Bounds on ground-state correlations in the ionic Hubbard model on the sawtooth chain at n = 1/3

Spin-½ electrons move on an infinite one-dimensional lattice with sites A and B in each cell. Each cell's bonds, with the far end's cell offset in brackets, are of two types:
  α (base): A–A(1)
  β (teeth): A–B, B–A(1)
Coordination numbers are 4 for A, and 2 for B.

  H = −Σ_bonds t T_ij + Σ_sites [U d_i + ε n_i],

with T_ij = Σ_σ (c†_iσ c_jσ + h.c.), n_i = n_i↑ + n_i↓ and d_i = n_i↑ n_i↓. Here t = 1 and U = 4; ε = 2 on A; ε = −2 on B. There are n = 1/3 electrons per site, or 2/3 per cell, and e is the ground-state energy per site. What can be proved about ⟨d(A0)⟩ and ⟨n(A0)⟩ and about other local means, in any ground state averaged over the translations and point symmetries of H? Sites are named by position, so B1 is site B of cell 1.

Bounds and proved ranges are rounded outwards (lower ends down, upper ends up). Percentages and ratios come from the printed numbers.

Averaging also over spin rotations changes none of the means bounded here. The state's expectation values (moments) have the given density, and obey four more kinds of constraint. Minimizing and maximizing a mean over all symmetric moments that do so is a semidefinite program, whose dual certifies the range.

Positivity: ⟨O†O⟩ ≥ 0 for every O on one bond, and for all linear combinations of the following. Operators are taken from windows: those of radius 0 to 3, counted in bonds, around the site B0 hold 1, 3, 7 and 11 sites. The largest supplies c_i; b_i. That of radius 1 supplies S_i; {n_i, n_i²}; c_i c_i; c†_i c_j; c_i c_j; ñ_i c_j; S_i c_j; c†_i c_j c_j; S_i S_j; c†_i c_j c_k; S_i b_j; ñ_i ñ_j c_k. Here a pair i, j is a bond; a triple i, j, k is any three connected sites; ñ_i = n_i − 1; b_iσ = (2n_i,−σ − 1)c_iσ; S is the spin. Adjoints and all spin components are included. Positivity is also imposed for all O on the sites A0 B0 A1, B0 A1 B1, A0 A1 B1 and A0 A1 A2. These involve 472 moments and give e ≥ −0.9946.

Energy: a ground state lies below every trial state. Uncorrelated sites, filled at random so as to minimize just the on-site terms, have energy −2/3. A Hartree–Fock state in a tripled cell (local spins up to 0.36, hardly any net spin, densities that differ by up to 0.31 on equivalent sites) gives e ≤ −0.9338. Matrix-product states of bond dimension 16, 40 and 100 give e ≤ −0.9680, −0.9694 and −0.9697. So the moments' energy is held below −0.9697.

Stationarity: ⟨[H, O]⟩ = 0 for every number-conserving O. A search among O of low degree gave 28 independent equations with no new moments, raising the bound to −0.9942. Of four simple examples, the three most violated without stationarity follow. We write P_ij = c†_i↑ c†_i↓ c_j↓ c_j↑ + h.c., X_ij = Σ_σ (c†_iσ c_jσ + h.c.) n_i,−σ, Y_ij = Σ_σ (c†_iσ c_jσ + h.c.)(n_i,−σ − n_j,−σ)², S_ij = ½ c†_i σ c_j + h.c. (σ being the Pauli matrices) and R_kij = c†_k↑ c†_k↓ (c_i↓ c_j↑ + c_j↓ c_i↑) + h.c.
O = Σ_σ n_i,−σ c†_iσ c_jσ − h.c., with i = A1, j = B1, gives after merging equivalent terms
  4⟨d(A1)⟩ − ⟨n(A1) n(B1)⟩ + 4⟨S(A1)·S(B1)⟩ + 2⟨P(A1,B1)⟩ + 6⟨X(A1,B1)⟩ − 2⟨X(B1,A1)⟩ + 2⟨Y(A1,B1)⟩ + ⟨X(A1,A2)⟩ − 0.5⟨n(A1) T(B1,A2)⟩ + 2⟨S(A1)·S(B1,A2)⟩ + ⟨R(A1,B1,A2)⟩ − 0.5⟨n(A1) T(A0,B1)⟩ + 2⟨S(A1)·S(A0,B1)⟩ + ⟨R(A1,A0,B1)⟩ − 0.5⟨n(A1) T(B0,B1)⟩ + 2⟨S(A1)·S(B0,B1)⟩ + ⟨R(A1,B0,B1)⟩ = 0.
Without stationarity, the moments found at the lowest and highest ⟨d(A0)⟩ make it −0.11 and 0.35.
O = Σ_σ c†_iσ c_jσ − h.c., with i = B1, j = A1, gives after merging equivalent terms
  −2⟨n(A1)⟩ + 2⟨n(B1)⟩ − 3⟨T(A1,B1)⟩ − 4⟨X(A1,B1)⟩ + 4⟨X(B1,A1)⟩ − ⟨T(A1,A2)⟩ + ⟨T(A0,B1)⟩ + ⟨T(B0,B1)⟩ = 0.
From the best trial state's unrounded means these terms are about −0.301, 1.032, −1.499, −0.105, 0.156, −0.249, 0.310 and 0.656, which cancel to three decimals. Without stationarity, the moments found at the lowest and highest ⟨d(A0)⟩ make it −0.01 and −0.33.
O = Σ_σ n_i,−σ c†_iσ c_jσ − h.c., with i = A2, j = A1, gives after merging equivalent terms
  4⟨d(A1)⟩ + ⟨X(A1,B1)⟩ − ⟨n(A1) n(A2)⟩ + 4⟨S(A1)·S(A2)⟩ + 2⟨P(A1,A2)⟩ + 2⟨Y(A1,A2)⟩ + ⟨X(A1,B2)⟩ + ⟨X(A0,A2)⟩ − 0.5⟨n(A1) T(B1,A2)⟩ + 2⟨S(A1)·S(B1,A2)⟩ + ⟨R(A1,B1,A2)⟩ − 0.5⟨n(A2) T(A1,B2)⟩ + 2⟨S(A2)·S(A1,B2)⟩ + ⟨R(A2,A1,B2)⟩ − 0.5⟨n(A2) T(A1,A3)⟩ + 2⟨S(A2)·S(A1,A3)⟩ + ⟨R(A2,A1,A3)⟩ = 0.
Without stationarity, the moments found at the lowest and highest ⟨d(A0)⟩ make it −0.06 and 0.21.

Stability: the state is a ground state of H − μN for some chemical potential μ, so ⟨O†[H − μN, O]⟩ ≥ 0. This is imposed for linear combinations of one-site operators from the window of radius 1. Since μ is unknown, they have to conserve N. For Hermitian O it is the sum rule ⟨[O, [H, O]]⟩ ≥ 0:
  O = d(A0) gives 2⟨X(A0,B0)⟩ + 2⟨X(A0,A1)⟩ ≥ 0;
  O = n(A0) gives 2⟨T(A0,B0)⟩ + 2⟨T(A0,A1)⟩ ≥ 0.

The table has the proved ranges as constraints are added, and then as some are weakened again.
constraints | ⟨d(A0)⟩ | ⟨n(A0)⟩ | seconds
single bonds and energy | 0.0000 to 0.0273 | 0.0508 to 0.3613 | <0.1
positivity and energy | 0.0000 to 0.0115 | 0.0887 to 0.2303 | 2
+ stationarity | 0.0000 to 0.0059 | 0.1325 to 0.1739 | 2
+ stability | 0.0000 to 0.0059 | 0.1325 to 0.1739 | 2
all four, with the mean-field ceiling −0.9338 | 0.0000 to 0.0110 | 0.1147 to 0.1900 | 2
no energy ceiling | 0.0000 to 0.2196 | 0.0202 to 0.5060 | 1
no energy ceiling and no stability | 0.0000 to 0.3116 | 0.0192 to 0.6624 | 1
For ⟨d(A0)⟩, stationarity narrows the range by 49%. With no ceiling it is 37 times as wide, and there stability cuts 30% of the range. For ⟨n(A0)⟩, stationarity narrows the range by 71%. With no ceiling it is 12 times as wide, and there stability cuts 24% of the range.

With all constraints, the proved ranges are these, beside uncertified values.
mean | bonds apart | proved range | best trial state | mean field
⟨n(A0)⟩ | 0 | 0.1325 to 0.1739 | 0.1507 | 0.1394
⟨n(B0)⟩ | 0 | 0.492 to 0.535 | 0.516 | 0.527
⟨d(A0)⟩ | 0 | 0.0000 to 0.0059 | 0.0029 | 0.0039
⟨d(B0)⟩ | 0 | 0.000 to 0.015 | 0.007 | 0.012
⟨T(A0,A1)⟩ | 1 | 0.181 to 0.302 | 0.249 | 0.221
⟨T(A0,B0)⟩ | 1 | 0.467 to 0.536 | 0.500 | 0.468
⟨S(A0)·S(A1)⟩ | 1 | −0.017 to 0.006 | −0.006 | −0.005
⟨S(A0)·S(B0)⟩ | 1 | −0.037 to 0.006 | −0.021 | −0.013
⟨n(A0) n(B0)⟩ | 1 | 0.006 to 0.053 | 0.036 | 0.030
⟨n(A0) n(A1)⟩ | 1 | 0.000 to 0.034 | 0.015 | 0.012
⟨P(A0,A1)⟩ | 1 | −0.007 to 0.011 | 0.004 | 0.005
⟨P(A0,B0)⟩ | 1 | −0.003 to 0.014 | 0.008 | 0.012

The sign of the spin correlation is left open for ⟨S(A0)·S(A1)⟩ and ⟨S(A0)·S(B0)⟩. The ranges prove, for instance, ⟨n(B0)⟩ > ⟨n(A0)⟩ and ⟨T(A0,B0)⟩ > ⟨T(A0,A1)⟩. They exclude none of the mean-field values. The energy itself is known to 8.1% of the 0.3030 gained over the uncorrelated sites: −0.9942 ≤ e ≤ −0.9697.